The first gap of a non-separable three-dimensional optical lattice, without searching the zone

An atom in the infinite continuum has H = −(∂x² + ∂y² + 1.5∂z²) + V, of period 2π in each coordinate, with

V = −0.5 C₁ − 0.4 C₂ − 0.5 C₃ + 0.1 C₄ − 0.05 C₅
C₁ = cos x
C₂ = cos y
C₃ = cos z
C₄ = cos x cos z
C₅ = cos x cos 2y

All quantities are dimensionless, and Eₙ(k) is the nth Bloch level. Bound Δ = min E₂(k) − max E₁(k).

Bounds are rounded outwards (lower ones down, upper ones up). Percentages and bounds on Δ come from the printed numbers.

First compare with separable potentials. For factors in [−1, 1], a product falls short of 1 by at most the sum of their shortfalls, and is at most the mean of their squares. Both bounds are exact at the origin:

−1 + cos x + cos z ≤ C₄ ≤ 1/2 + (1/4) cos 2x + (1/4) cos 2z
−1 + cos x + cos 2y ≤ C₅ ≤ 1/2 + (1/4) cos 2x + (1/4) cos 4y
V ≥ V₋ = −0.125 − 0.4 cos x − 0.0125 cos 2x − 0.4 cos y − 0.0125 cos 4y − 0.4 cos z
V ≤ V₊ = 0.1 − 0.55 cos x + 0.025 cos 2x − 0.4 cos y − 0.05 cos 2y − 0.5 cos z + 0.025 cos 2z

Their bands are sums of one-dimensional bands, whose edges are periodic or antiperiodic levels. Leaving out the constants:

axis | V₋: band 1 starts above | V₋: band 2 starts above | V₊: band 1 ends below
x | −0.076 | 0.429 | −0.054
y | −0.076 | 0.427 | 0.027
z | −0.052 | 0.560 | 0.108

So E₁ ≤ 0.1 − 0.054 + 0.027 + 0.108 = 0.181 and, exciting along y, E₂ ≥ −0.125 − 0.076 + 0.427 − 0.052 = 0.174. These bounds overlap, so they don't decide whether there is a gap.

Next put walls at x, y, z = ±π. Every Bloch state is allowed by free (Neumann) walls, and every state within hard (Dirichlet) walls obeys any Bloch condition. So at all k, E₂ is at least the second free level N₂, and E₁ at most the first hard level D₁. The box's states separate by parity. Term by term V ≥ −(0.5×1 + 0.4×1 + 0.5×1 + 0.1×1 + 0.05×1) = −1.55, and subdividing the cell proves V ≥ v = −1.36.

The factor cosⁿ(x/2) vanishes on the walls, and has ⟨−∂x²⟩ = n²/(8n − 4) and ⟨cos hx⟩ = n!²/[(n − h)!(n + h)!]. The product with n = 1, 1 and 1 has kinetic energy 1/4 + 1/4 + 3/8, and ⟨C₁⟩ = 1/2, ⟨C₂⟩ = 1/2, ⟨C₃⟩ = 1/2, ⟨C₄⟩ = 1/4 and ⟨C₅⟩ = 0. So D₁ ≤ 0.200.

N₂ is the least of the second all-even free level and the other parities' lowest ones.

In large bases of sines and cosines, Ritz's method and a Schur complement, with V ≥ −1.36 on the omitted functions, give:

walls | first function | its energy | lowest level | second level
free | 1 | 0 | [−0.259, −0.258] | [0.870, 0.871]
free | sin(z/2) | 0.625 | [0.394, 0.395] | –
free | sin(y/2) | 0.45 | [0.24795, 0.24796] | –
free | sin(x/2) | 0.5 | [0.299, 0.300] | –
free | sin(y/2) sin(z/2) | 1.075 | [0.900, 0.901] | –
free | sin(x/2) sin(z/2) | 1.15 | [1.006, 1.007] | –
free | sin(x/2) sin(y/2) | 0.95 | [0.799, 0.800] | –
free | sin(x/2) sin(y/2) sin(z/2) | 1.6 | [1.506, 1.507] | –
hard | cos(x/2) cos(y/2) cos(z/2) | 0.2 | [0.14127, 0.14128] | –

So N₂ ≥ 0.24795, from the sin(y/2) level, D₁ ≤ 0.14128, and Δ ≥ 0.10667. Conversely, E₂ ≤ 0.24796 at k = (0, 1/2, 0) and E₁ ≥ 0.14127 at (1/2, 1/2, 1/2), so Δ ≤ 0.10669. Reflected in the walls, a box's states are Bloch states, and here the walls lose nothing within the precision. Smaller bases, with at least one function for each level, fall short of that upper bound on Δ as follows.

kinetic energy up to | free functions | N₂ ≥ | D₁ ≤ | Δ ≥ | relative shortfall | time
1 | 10 | −0.33 | 0.21 | −0.54 | 606% | 89 ms
2.5 | 28 | 0.235 | 0.201 | 0.034 | 68% | 0.2 s
5 | 65 | 0.24779 | 0.14187 | 0.10592 | 0.72% | 0.2 s
10 | 158 | 0.24795 | 0.14128 | 0.10667 | 0.019% | 0.3 s

Moving one pair of walls to 0 and 2π gives N₂ ≥ −0.167 and D₁ ≤ 0.584 for x; N₂ ≥ −0.153 and D₁ ≤ 0.544 for y; N₂ ≥ −0.062 and D₁ ≤ 0.579 for z. Each of these fails to separate the bands.